Ground-state phase diagram of the 4-state Potts model on the close-packed bilayer

The infinite close-packed bilayer consists of the integer points (x, y, z) with z = 0 or 1 and x − y ≡ z mod 3, with metric R² = x² + xy + y² + 2z². Each site has one of 4 colours s, and H = Σ J δ(sᵢ, sⱼ), counting each pair once, with couplings labelled by symmetry class.

class | R² | example | pairs per site
1 | 3 | (0,0,0) to (1,1,0), Δz = 0 | 3
1′ | 3 | (0,0,0) to (1,0,1), Δz = ±1 | 3/2
3′ | 9 | (0,0,0) to (2,1,1), Δz = ±1 | 3

Bound the ground-state energy per site, E₀, for all real J₁, J₁′ and J₃′.

With spatial averages P = ⟨δ(sᵢ, sⱼ)⟩, the energy per site is E = 3J₁P₁ + (3/2)J₁′P₁′ + 3J₃′P₃′. An inequality that holds in every state of a small cluster can be averaged over all the cluster's symmetry images. That makes it a linear constraint on these moments in any configuration, periodic or not. Below, a, b, c, … are the values on a cluster's sites, in order, and brackets give the classes of their pairs.

On the triangle a (0,0,0), b (1,1,0), c (0,−1,1) [ab in class 1; ac in 1′; bc in 3′], weights −1, 1, 1 give ⟨Σ N²⟩ = 3 − 2P₁ − 2P₁′ + 2P₃′ ≥ 1, or L₁ = 1 − P₁ − P₁′ + P₃′ ≥ 0. Here N is the total weight of the sites of one colour, and 4 integers with a given sum have the least Σ N² when as equal as possible.
On the sites of L₁, weights 1, −1, 1 give ⟨Σ N²⟩ = 3 − 2P₁ + 2P₁′ − 2P₃′ ≥ 1, or L₂ = 1 − P₁ + P₁′ − P₃′ ≥ 0.
On the equilateral triangle a (0,0,0), b (1,1,0), c (1,0,1) [ab in 1; ac, bc in 1′], weights 1, 1, −1 give ⟨Σ N²⟩ = 3 + 2P₁ − 4P₁′ ≥ 1, or L₃ = 1 + P₁ − 2P₁′ ≥ 0.
On (0,0,0), (−1,2,0), (2,1,1) [ab in 1; ac, bc in 3′], weights 1, 1, −1 give ⟨Σ N²⟩ = 3 + 2P₁ − 4P₃′ ≥ 1, or L₄ = 1 + P₁ − 2P₃′ ≥ 0.
On the regular tetrahedron a (2,−1,0), b (0,0,0), c (1,1,0), d (1,0,1) [ab, ac, bc in 1; ad, bd, cd in 1′], weights 1, 1, 1, −1 give ⟨Σ N²⟩ = 4 + 6P₁ − 6P₁′ ≥ 1+1, or L₅ = 1 + 3P₁ − 3P₁′ ≥ 0.
On the tetrahedron a (0,0,0), b (1,1,0), c (−1,2,0), d (0,−1,1) [ab, ac, bc in 1; ad in 1′; bd, cd in 3′], weights 1, 1, 1, −1 give ⟨Σ N²⟩ = 4 + 6P₁ − 2P₁′ − 4P₃′ ≥ 1+1, or L₆ = 1 + 3P₁ − P₁′ − 2P₃′ ≥ 0.
On a (0,0,0), b (1,1,0), c (−1,2,0), d (2,2,0), e (0,3,0), f (1,0,1), g (−1,1,1), k (2,1,1), l (0,2,1), m (1,3,1), with [ab] for δ(a, b), add these lines, whose means follow the arrows:
  4([ac] + [de] + [fg] + [km]) + 3([ce] + [fk]) + [ab] + [bc] + [bd] + [be] + [fl] + [gl] + [kl] + [lm] → 30P₁
  4([ag] + [dm]) + 2[bl] + [af] + [bf] + [bk] + [cg] + [cl] + [dk] + [el] + [em] → 18P₁′
  −3([ak] + [cm] + [df] + [eg]) − 6([ck] + [ef]) → −24P₃′
  [al] + [bg] + [bm] + [dl] − 2([cf] + [ek]) → 0, in a further class 2, with R² = 6
Over 4¹⁰ states the least sum is −8, so L₇ = 4 + 15P₁ + 9P₁′ − 12P₃′ ≥ 0.
On the sites of L₇, add:
  4([ab] + [ac] + [bc] + [bd] + [be] + [de] + [fg] + [fl] + [gl] + [kl] + [km] + [lm]) + 3([ce] + [fk]) → 54P₁
  4([ag] + [dm]) + 2[bl] + [af] + [cg] + [dk] + [em] − 2([bf] + [bk] + [cl] + [el]) → 6P₁′
  −3([ak] + [cm] + [df] + [eg]) − 6([ck] + [ef]) → −24P₃′
  [al] + [bg] + [bm] + [dl] − 2([cf] + [ek]) → 0, in class 2
Over 4¹⁰ states the least sum is −8, so L₈ = 4 + 27P₁ + 3P₁′ − 12P₃′ ≥ 0.

These, with the obvious P₁ ≥ 0, P₁′ ≥ 0 and P₃′ ≥ 0, enclose a polytope with 12 vertices. As E is linear, its least value at a vertex bounds E₀ from below.

vertex | k with Lₖ = 0 | P₁ | P₁′ | P₃′ | E
I | 1, 2, 3, 4 | 1 | 1 | 1 | (6J₁ + 3J₁′ + 6J₃′)/2
II | 1, 2 | 1 | 0 | 0 | 3J₁
III | 3, 4, 5, 6 | 1/3 | 2/3 | 2/3 | J₁ + J₁′ + 2J₃′
IV | 2, 4 | 1/3 | 0 | 2/3 | J₁ + 2J₃′
V | 5, 6 | 0 | 1/3 | 1/3 | (J₁′ + 2J₃′)/2
VI | 5 | 0 | 1/3 | 0 | J₁′/2
VII | 7, 8 | 0 | 0 | 1/3 | J₃′
VIII | – | 0 | 0 | 0 | 0
IX | 4, 7 | 2/9 | 0 | 11/18 | (4J₁ + 11J₃′)/6
X | 1, 3, 5 | 1/3 | 2/3 | 0 | J₁ + J₁′
XI | 6, 8 | 0 | 2/9 | 7/18 | (2J₁′ + 7J₃′)/6
XII | 4, 6, 7, 8 | 2/27 | 4/27 | 29/54 | (4J₁ + 4J₁′ + 29J₃′)/18

Periodic structures realize these:
I: colour 1 everywhere.
II: colour 1 where z ≡ 0 mod 2; otherwise colour 2 (2-site cell).
III: colour 1 where x + y + z ≡ 0 mod 2; otherwise colour 2 (4-site cell).
IV: colour 1 where x − y ≡ 0, 4 mod 9; colour 2 for 1, 6; otherwise colour 3 (6-site cell).
V: colour 1 where y ≡ 0 mod 3; colour 2 for 1; otherwise colour 3 (6-site cell).
VI: colour 1 where y ≡ 0 mod 4; colour 2 for 2; colour 3 for 1; otherwise colour 4 (8-site cell).
VII: colour 1 where y + 2z ≡ 0 mod 4; colour 2 for 2; colour 3 for 1; otherwise colour 4 (8-site cell).
VIII: colour 1 at (0,0,0), (0,2,1); colour 2 at (1,1,0), (1,3,1); colour 3 at (3,0,0), (1,0,1); otherwise colour 4, with periods (2,2,0), (−2,4,0) (8-site cell).
IX: colour 1 where 4x − y ≡ 0, 7 mod 18; colour 2 for 9, 16; colour 3 for 4, 6, 13, 15; otherwise colour 4 (12-site cell).
X: colour 1 at (2,−1,0), (0,0,0), (4,1,0), (0,−1,1), (1,0,1), (5,1,1); colour 2 at (1,1,0), (2,2,0), (0,3,0), (2,1,1), (0,2,1), (1,3,1); otherwise colour 3, with periods (3,3,0), (−3,6,0) (18-site cell).
XI: colour 1 at (0,0,0), (3,0,0), (0,3,0), (1,0,1), (5,1,1), (1,3,1); colour 2 at (1,−2,0), (−2,1,0), (2,2,0), (−1,1,1), (3,2,1), (0,5,1); colour 3 at (2,−1,0), (−1,2,0), (3,3,0), (0,−1,1), (4,0,1), (0,2,1); otherwise colour 4, with periods (−3,6,0), (7,−2,0) (24-site cell).

No structure was found for XII, so the bounds do not meet everywhere. At J₁ = 1, J₁′ = 0, J₃′ = −1, for example, XII and IX give −25/18 ≤ E₀ ≤ −7/6, a gap of 5.3% of the range of the realized vertices' energies, −7/6 to 3. A structure found away from the vertices narrows this gap. A realized vertex is a ground state wherever no adjacent vertex (in brackets) is lower, for example:
V: 2J₁ + J₁′ + 2J₃′ ≥ 0 (III), J₃′ ≤ 0 (VI), J₃′ ≥ J₁′ (XI).
VI: J₃′ ≥ 0 (V), J₁′ ≤ 0 (VIII), 2J₁ + J₁′ ≥ 0 (X).
VII: J₃′ ≤ 0 (VIII), 4J₁ + 5J₃′ ≥ 0 (IX), 2J₁′ + J₃′ ≥ 0 (XI), 4J₁ + 4J₁′ + 11J₃′ ≥ 0 (XII).
VIII: J₁ ≥ 0 (II), J₁′ ≥ 0 (VI), J₃′ ≥ 0 (VII).
IX: 2J₁ + J₃′ ≥ 0 (IV), 4J₁ + 5J₃′ ≤ 0 (VII), J₁′ ≥ 2J₁ + J₃′ (XII).
X: 4J₁ + J₁′ + 6J₃′ ≥ 0 (I), 2J₁ ≥ J₁′ (II), J₃′ ≥ 0 (III), 2J₁ + J₁′ ≤ 0 (VI).
XI: J₁′ ≥ J₃′ (V), 2J₁′ + J₃′ ≤ 0 (VII), 2J₁ + 4J₃′ ≥ J₁′ (XII).

The last table starts from the box in which each moment has its own range, and admits the Lₖ by cluster size. It counts the region's vertices and those that a structure realizes. The searches whose results were kept took 0.7 s.

inequalities | vertices | realized | relative volume
none | 8 | 3 | 2.93
up to 3 sites | 8 | 5 | 1.06
up to 4 sites | 9 | 8 | 1.004
up to 10 sites | 12 | 11 | 1.000